Bound states of a network with eleven attractive vertices and one lead

The wires are AB, AG, CF, DE, DG, EH, FK, HI, HJ, HK, IL, JK, LM of length 1; BC, CD, JL of length 2. A half-infinite lead starts at J. A continuous ψ has the energy ∫ψ′² + Σαψ(vertex)², with α = −3/2 at A, D, F, G, H, I and L; α = −1 at B, K and M; α = −1/2 at E; α = 0 at C and J. Count the levels λ = −κ² below the continuum, and bound them.

Bounds on λ and κ are rounded outwards (lower ones down, upper ones up), and for the supersolution κ coth κℓ is rounded down and κ/sinh κℓ up. Percentages and factors come from the printed bounds, and are rounded up.

For given vertex values, named after the vertices, the least energy is approached with ψ linear on the wires and nearly constant on the leads:

A²/2 + B²/2 + 2C² + D² + 3E²/2 + F²/2 + G²/2 + 5H²/2 + I²/2 + 5J²/2 + 2K² + L² − 2AB − 2AG − BC − CD − 2CF − 2DE − 2DG − 2EH − 2FK − 2HI − 2HJ − 2HK − 2IL − 2JK − JL − 2LM
= (1/2)(A − 2B − 2G)² − (3/2)(B + C/3 + 4G/3)² + (3/2)(E − 2D/3 − 2H/3)² + (1/2)(F − 2C − 2K)² + (7/6)(G + 4C/7 − 6D/7)² − (3/14)(C − D/3 + 28K/3)² − (1/2)(D + 4H/3 + 4K/3)² + (1/2)(I − 2H − 2L)² + (176/9)(K − H/176 − 9J/176)² + (127/176)(H − 177J/127 − 352L/127)² + (133/127)(J − 835L/266)² − (8971/532)(L + 532M/8971)² + (532/8971)M².

With four negative squares, there are exactly four negative levels.

Cutting every wire at its midpoint lowers all levels, and forcing ψ = 0 at a vertex's neighbours raises the lowest. Either way, each attractive vertex is left at the centre of a star, whose κ solves one equation.

vertex | cut star | pinned star
A, F, G, I | κ[2 tanh(κ/2)] = 3/2, κ ≤ 1.307 | unbound: Σ1/ℓ = 2 ≥ 3/2
B | κ[tanh(κ/2) + tanh(κ)] = 1, κ ≤ 0.888 | unbound: Σ1/ℓ = 3/2 ≥ 1
D, L | κ[2 tanh(κ/2) + tanh(κ)] = 3/2, κ ≤ 0.935 | unbound: Σ1/ℓ = 5/2 ≥ 3/2
E | κ[2 tanh(κ/2)] = 1/2, κ ≤ 0.723 | unbound: Σ1/ℓ = 2 ≥ 1/2
H | κ[4 tanh(κ/2)] = 3/2, κ ≤ 0.895 | unbound: Σ1/ℓ = 4 ≥ 3/2
K | κ[3 tanh(κ/2)] = 1, κ ≤ 0.84 | unbound: Σ1/ℓ = 3 ≥ 1
M | κ[tanh(κ/2)] = 1, κ ≤ 1.544 | unbound: Σ1/ℓ = 1 ≥ 1

So λ₁ ≥ −2.39. No pinned star binds, though the network does.

For given vertex values, the least energy plus κ²∫ψ² is a quadratic form. Its matrix Q has the diagonal α + κ×(leads) + Σκ coth κℓ and the off-diagonals −κ/sinh κℓ. At κ = 1.13, (κ coth κℓ, κ/sinh κℓ) is (1.393, 0.816) for ℓ = 1; (1.154, 0.239) for ℓ = 2. Rounded down and applied to (14, 8, 2, 7, 5, 4, 14, 7, 20, 3, 4, 24, 50), Q gives

A: 1.286×14 − 0.816×(8 + 14) = 0.052
B: 1.547×8 − 0.816×14 − 0.239×2 = 0.474
C: 3.701×2 − 0.239×(8 + 7) − 0.816×4 = 0.553
D: 2.440×7 − 0.239×2 − 0.816×(5 + 14) = 1.098
E: 2.286×5 − 0.816×(7 + 7) = 0.006
F: 1.286×4 − 0.816×(2 + 4) = 0.248
G: 1.286×14 − 0.816×(14 + 7) = 0.868
H: 4.072×7 − 0.816×(5 + 20 + 3 + 4) = 2.392
I: 1.286×20 − 0.816×(7 + 24) = 0.424
J: 5.070×3 − 0.816×(7 + 4) − 0.239×24 = 0.498
K: 3.179×4 − 0.816×(4 + 7 + 3) = 1.292
L: 2.440×24 − 0.816×(20 + 50) − 0.239×3 = 0.723
M: 0.393×50 − 0.816×24 = 0.066

Such a positive vector with no negative row (a supersolution) makes Q positive semidefinite, so λ₁ ≥ −1.2769. In general Q has one negative pivot for each level below −κ². Take the pivots from A to M.

At κ = 1.118 they are 1.27, 1.00, 3.61, 2.40, 1.99, 1.08, 0.135, 3.61, 1.09, 4.82, 2.06, 1.74, 0.00099, and at 1.117 the negative one is M's −0.00084, so −1.2500 ≤ λ₁ ≤ −1.2476.
At κ = 1.091 they are 1.24, 0.936, 3.54, 2.34, 1.95, 1.04, 0.0066, 1.21, 0.675, 3.92, −4.57, 2.12, 0.047, and at 1.09 the negative ones are H's −6.5 and M's −0.0099, so −1.1903 ≤ λ₂ ≤ −1.1881.
At κ = 0.733 they are 0.846, −0.0028, 48.7, 1.66, 1.34, 0.829, 13.3, 2.57, 0.519, 3.36, −0.186, 4.98, 0.0047, and at 0.732 the negative ones are B's −0.0055, K's −0.20 and M's −0.0041, so −0.5373 ≤ λ₃ ≤ −0.5358.
At κ = 0.457 they are 0.637, −0.764, 2.58, 1.20, 0.857, 0.233, 0.582, 0.776, −0.566, 4.58, −0.385, 14.2, 0.0030, and at 0.456 the negative ones are B's −0.77, I's −0.60, K's −0.45 and M's −0.0094, so −0.20885 ≤ λ₄ ≤ −0.20793.

Against those upper bounds, κ² of the deepest cut stars overstates the binding energies by at most 92%, 44%, a factor of 3.2 and a factor of 8.3, and the supersolution, with κ set just above the numerical ground state's, overstates the first by at most 2.4%.